Casimir inequalities for the spin-(3/2, ½) Heisenberg ladder with second-neighbour leg bonds

Each cell n ∈ ℤ has spins aₙ and bₙ of lengths 3/2 and ½ (ħ = 1), and

H = Σₙ [2 (aₙ·aₙ₊₁ + bₙ·bₙ₊₁) + aₙ·bₙ + aₙ·aₙ₊₂ + bₙ·bₙ₊₂].

Bound the ground-state energy per cell, e, in exact rationals by adding angular momenta.

Bounds and percentage ranges are rounded outwards (lower ends down, upper ends up), but a fraction's decimal after ≈ is rounded to the nearest. The gap and percentages come from the printed bounds.

Averaged over n, let x = ⟨aₙ·aₙ₊₁⟩, y = ⟨bₙ·bₙ₊₁⟩, z = ⟨aₙ·bₙ⟩, u = ⟨aₙ·aₙ₊₂⟩ and v = ⟨bₙ·bₙ₊₂⟩, so that e = 2x + 2y + z + u + v. A block here is two groups of spins, with one coupling inside each and one between them. The pairs in a group of total length A add up to [A(A + 1) − Σs(s + 1)]/2, and groups of lengths A ≥ B have a scalar product in [−B(A + 1), AB]. A block's lowest level, averaged over its images under the lattice's symmetries, is a linear inequality on the means, and a linear program combines these.

Single bonds give x ≥ −15/4, y ≥ −3/4, z ≥ −5/4, u ≥ −15/4 and v ≥ −3/4, so e ≥ −15/2 − 3/2 − 5/4 − 15/4 − 3/4 = −59/4 = −14.75.

Blocks of three spins:
- (a₁ + a₂ + a₃)² ≥ 3/4 (spin ½ or more) puts its three pairs' sum at or above (3/4 − 3×15/4)/2, so 2x + u ≥ −21/4 (the last optimum had −45/4).
- (b₁ + b₂ + b₃)² ≥ 3/4 (spin ½ or more) puts its three pairs' sum at or above (3/4 − 3×3/4)/2, so 2y + v ≥ −3/4 (was −9/4).
Then e = (2x + u) + (2y + v) + z ≥ −21/4 − 3/4 − 5/4 = −29/4 = −7.25. An optimal point is x = −5/4, y = −1/4, z = −5/4, u = −11/4, v = −1/4.

Blocks of four spins:
- With a₂ + a₃ of length 0, 1, 2 or 3, (a₁ + a₄)·(a₂ + a₃) + 2 a₂·a₃ is at least 0 − 15/2 = −15/2, −4 − 11/2 = −19/2, −8 − 3/2 = −19/2 or −12 + 9/2 = −15/2, so 2x + u ≥ −19/4 (was −21/4).
Then e = (2x + u) + (2y + v) + z ≥ −19/4 − 3/4 − 5/4 = −27/4 = −6.75. An optimal point is x = −1, y = −1/4, z = −5/4, u = −11/4, v = −1/4. Such blocks of five or six gain nothing in x, y, z, u and v alone.

Bring in the uncoupled p = ⟨aₙ·bₙ₊₁ + bₙ·aₙ₊₁⟩/2, which must cancel in the end:
- With b₁ + a₂ + b₃ of length ½, 3/2 or 5/2, 5 b₂·(b₁ + a₂ + b₃) + b₁·a₂ + b₁·b₃ + a₂·b₃ is at least −15/4 − 9/4 = −6, −25/4 − 3/4 = −7 or −35/4 + 7/4 = −7, so 10y + 5z + v + 2p ≥ −7.
- b₃·(b₁ + a₃ + b₅) ≥ −½×(5/2 + 1), so z + 2v ≥ −7/4.
- With b₁ + b₃ of length 0 or 1, −2 a₂·(b₁ + b₃) + 3 b₁·b₃ is at least 0 − 9/4 = −9/4 or −3 + 3/4 = −9/4, so 3v − 4p ≥ −9/4.
Then e = (2x + u) + (4/25)(10y + 5z + v + 2p) + (1/5)(2y + v) + (1/5)(z + 2v) + (2/25)(3v − 4p) ≥ −19/4 − 28/25 − 3/20 − 7/20 − 9/50 = −131/20 = −6.55. An optimal point is x = −6/5, y = −1/5, z = −21/20, u = −47/20, v = −7/20, p = 3/10.

Bring in the uncoupled q = ⟨aₙ·bₙ₊₂ + bₙ·aₙ₊₂⟩/2 and r = ⟨bₙ·bₙ₊₃⟩, which must cancel in the end:
- With a₂ + b₂ + a₃ + b₃ of length 0, 1, 2, 3 or 4, (a₁ + a₄)·(a₂ + b₂ + a₃ + b₃) + 2 (a₂·b₂ + a₂·a₃ + a₂·b₃ + b₂·a₃ + b₂·b₃ + a₃·b₃) is at least −9, −11, −11, −9 or −4, so 2x + y + 2z + u + 3p + q ≥ −11/2.
- With a₂ + a₃ of length 0, 1, 2 or 3, −4 b₁·(a₂ + a₃) + a₂·a₃ is at least 0 − 15/4 = −15/4, −2 − 11/4 = −19/4, −4 − 3/4 = −19/4 or −6 + 9/4 = −15/4, so x − 4p − 4q ≥ −19/4.
- With b₁ + a₂ + b₃ + b₄ of length 0, 1, 2 or 3, 6 b₂·(b₁ + a₂ + b₃ + b₄) + b₁·a₂ + b₁·b₃ + b₁·b₄ + a₂·b₃ + a₂·b₄ + b₃·b₄ is at least 0 − 3 = −3, −6 − 2 = −8, −9 + 0 = −9 or −12 + 3 = −9, so 13y + 6z + 7v + 2p + q + r ≥ −9.
- With a₁ + a₃ of length 0, 1, 2 or 3, −4 b₂·(a₁ + a₃) + a₁·a₃ is at least 0 − 15/4 = −15/4, −2 − 11/4 = −19/4, −4 − 3/4 = −19/4 or −6 + 9/4 = −15/4, so u − 8p ≥ −19/4.
- b₁·b₄ ≤ ½×½, so r ≤ 1/4.
Then e = (2/47)(2x + y + 2z + u + 3p + q) + (44/47)(2x + u) + (2/47)(x − 4p − 4q) + (7/235)(10y + 5z + v + 2p) + (6/47)(13y + 6z + 7v + 2p + q + r) + (1/47)(u − 8p) + (6/235)(3v − 4p) − (6/47)r ≥ −11/47 − 209/47 − 19/94 − 49/235 − 54/47 − 19/188 − 27/470 − 3/94 = −1209/188 ≈ −6.4309. An optimal point is x = −90/47, y = −181/752, z = −409/376, u = −173/188, v = −21/188, p = 45/94, q = 173/752, r = 1/4.

All two-group blocks of up to six among nine consecutive spins (ordered a₁, b₁, a₂, …), with 13 unknowns, give e ≥ −6.3779 from 13 inequalities, a separate certificate that is not printed. The uncoupled p, q and r were picked with hindsight, by trying subsets of the means in this program's certificate.

From above, take products of blocks in which two groups at full length are coupled to their least total spin. The projection theorem gives the moments, and a bond between blocks has their product. Periods of 1, 2, 3 and 4 cells were searched.
- Single spins, repeated every two cells: point a₁, b₂ up and b₁, a₂ down. Then x = −9/4, y = −1/4, z = −3/4, u = 9/4 and v = 1/4, so e ≤ −13/4 = −3.25.
- Pairs, repeated every two cells: couple a₁ with a₂ to a singlet, so that ⟨a₁·a₂⟩ = −15/4; couple b₁ with b₂ to a singlet, so that ⟨b₁·b₂⟩ = −3/4. Then x = (−15/4 + 0)/2 = −15/8, y = (−3/4 + 0)/2 = −3/8, z = 0, u = 0 and v = 0, so e ≤ −9/2 = −4.5.
- Up to four spins, repeated every two cells: couple a₁ + b₂ (spin 2) with b₁ + a₂ (spin 2) to a singlet, so that, for example, ⟨a₁·a₂⟩ = −27/8, ⟨b₁·b₂⟩ = −3/8 and ⟨a₁·b₁⟩ = −9/8. Then x = (−27/8 + 0)/2 = −27/16, y = (−3/8 + 0)/2 = −3/16, z = −9/8, u = 0 and v = 0, so e ≤ −39/8 = −4.875.

Numerically, locally translation-invariant density matrices on 8 spins certify e ≥ −5.943 (2 s for the best cluster tried), and a matrix-product state of bond dimension 32 certifies e ≤ −5.684 (1 s). The gap between the rational bounds −6.3779 (from all two-group blocks) and −39/8 is 1.50, about 26% of |e| ≈ 5.684. By the numerical bounds, the rational lower bound's own error is 28 to 47% of that gap.

The matrix-product state has x = −2.0102, y = −0.2693, z = −0.9374, u = −0.1622, v = −0.0255, p = 0.4575, q = 0.0358 and r = 0.0988 (uncertified). Its excess over −1209/188, which includes its own error, is the sum of each inequality's slack times its multiplier:

inequality | slack | multiplier | product
2x + y + 2z + u + 3p + q ≥ −11/2 | 0.5816 | 2/47 | 0.0247
2x + u ≥ −19/4 | 0.5674 | 44/47 | 0.5312
x − 4p − 4q ≥ −19/4 | 0.7666 | 2/47 | 0.0326
10y + 5z + v + 2p ≥ −7 | 0.5095 | 7/235 | 0.0152
13y + 6z + 7v + 2p + q + r ≥ −9 | 0.7458 | 6/47 | 0.0952
u − 8p ≥ −19/4 | 0.9278 | 1/47 | 0.0197
3v − 4p ≥ −9/4 | 0.3435 | 6/235 | 0.0088
r ≤ 1/4 | 0.1512 | 6/47 | 0.0193

These products, from the rounded means, add up to 0.7467.

With coupling J on the z, u and v bonds, e = 2x + 2y + Jz + Ju + Jv. Keep to coupled pairs. Other blocks then matter too, and give x ≥ −3, y ≥ −1/2, 4x + u ≥ −39/4, 2x + z ≥ −27/4, 2y + z ≥ −7/4 and z + 2u ≥ −27/4.

J | optimal x, y, z, u, v | e ≥
0 to 1/2 | −3, −1/2, −3/4, 9/4, 1/4 | −7 + (7/4)J
1/2 to 1 | −5/2, −1/4, −5/4, 1/4, −1/4 | −11/2 − (5/4)J
1 to 8 | −1, −1/4, −5/4, −11/4, −1/4 | −5/2 − (17/4)J